Torsional levels of methoxyallene

Let φ be the C–C–O–C dihedral angle of methoxyallene (SMILES C=C=COC). In cm⁻¹, on 2π-periodic functions,

H = −(d/dφ)F(d/dφ) + V, F = 1.89 + 0.74 cos φ + 0.42 cos 2φ + 0.12 cos 3φ,
V = 1320 − 376 cos φ − 612 cos 2φ − 306 cos 3φ − 10 cos 4φ − 16 cos 5φ.

V was fitted to MP2/def2-TZVP energies along a relaxed scan (rms error 4 cm⁻¹), and F to the inverse reduced moment of inertia; the rounded numbers define H. Let E₀ < E₁ < … be the levels whose states are even in φ. Bound the ground level E₀ and the spacings above it, and find what they prove about the shape of methoxyallene. All claims are about this model, not about experiment.

Bounds, including derived ones, the tabulated min U and any figure marked "at least", are rounded outwards (lower ones down, upper ones up). Percentages come from the printed numbers.

Between 0° and 180°, V peaks at 80° (1962.9) and 180° (1396.0). The well at 0° has V = 0.00 and V″ = 6138.0, so its harmonic quantum is √(2·3.1700·6138.0) = 197.27 and its harmonic ground level 98.64. The well at 148° has V = 1329.70 and V″ = 1344.3, so its harmonic quantum is √(2·1.4591·1344.3) = 62.63 and its harmonic ground level 1361.02.

For any S(φ), Barta's inequality with exp S gives E₀ ≥ min U, where U = V − (FS′)′ − FS′². A cosine series S makes U a polynomial in cos φ, whose minimum is checked by Sturm's theorem.

S = 30.17 cos φ gives U ≈ 555.408 − 466.400 cos φ + 75.724 cos 2φ − 173.214 cos 3φ + 92.815 cos 4φ + 11.307 cos 5φ, with the minima 95.461 at 7° and 510 at 113°.

S = 33.96 cos φ − 0.94 cos 2φ gives a U with the minima 95.652 at 7° and 96.041 at 112°.

S = 34.12272 cos φ − 0.4586 cos 2φ − 0.228773 cos 3φ gives a U with the minima 95.82708 at 0°, 95.82705 at 13° and 95.82793 at 104°.

cosines in S | best min U found | distance to the upper bound 95.831433, relative to the zero-point energy 95.8 | time
1 | 95.46 | 0.39% | 100 ms
2 | 95.65 | 0.19% | 100 ms
3 | 95.8270 | 0.0046% | 200 ms
4 | 95.831391 | 4.4×10⁻⁵% | 500 ms

Excited levels need another argument. Keep cos mφ for m ≤ M. Within the omitted waves H ≥ 1.41m², and only the first 5 of them couple back, so a finite matrix bounds every level from below. That floor passes E₄ only from m ≈ √(1358/1.41) = 31.0. The upper ends are Ritz values, and the results after this table use M = 36.

M | E₀ | E₄ | time
6 | [−182, 150] | [170, 1576] | 10 ms
12 | [43, 98] | [360, 1401] | 10 ms
18 | [95.818, 95.835] | [613, 1358] | 20 ms
24 | [95.831430, 95.831434] | [921, 1358] | 20 ms
30 | [95.831432, 95.831433] | [1324, 1358] | 30 ms
36 | [95.831432, 95.831433] | [1357.662208, 1357.662209] | 40 ms

In this table Barta's bound with 4 cosines is passed at M = 24. The lowest harmonic level, 98.64, is too high by at least 2.8.

With E₁ in [466.7296, 466.7297], the spacing E₁ − E₀ is 370.89 to 370.90. The same truncation works in the other sector, where the bounds are subtracted before rounding. Among sin mφ, the lowest level is 189.43 to 189.44 above E₀. E₀ is about 1300.2 below the lowest peak, at 180°.

Which levels belong to the well at 148°? A Ritz vector's residual, over the certified distance to the neighbouring levels, bounds the error in any probability (Davis–Kahan), here by 3×10⁻⁶. The weights from 80° to 180°, with its symmetric images, are:

level | energy | weight
E₀ | [95.831432, 95.831433] | ≤ 0.001
E₁ | [466.7296, 466.7297] | ≤ 0.001
E₂ | [805.3757, 805.3758] | ≤ 0.001
E₃ | [1110.9490, 1110.9491] | ≤ 0.001
E₄ | [1357.662208, 1357.662209] | ≥ 0.999

So E₄ is the first of these levels to lie mostly in that range, and it is below the well's rim, 1962.9. That conformer of methoxyallene is 1261.8 to 1261.9 cm⁻¹ above the ground level. Against the well at 0°, the minima alone would say 1329.70, and the harmonic levels 1262.38.

Gaps and ratios use the printed bounds unless stated. Intermediate decimals and uncertified values are each rounded from full precision, but the harmonic levels and the differences between wells use the printed ones.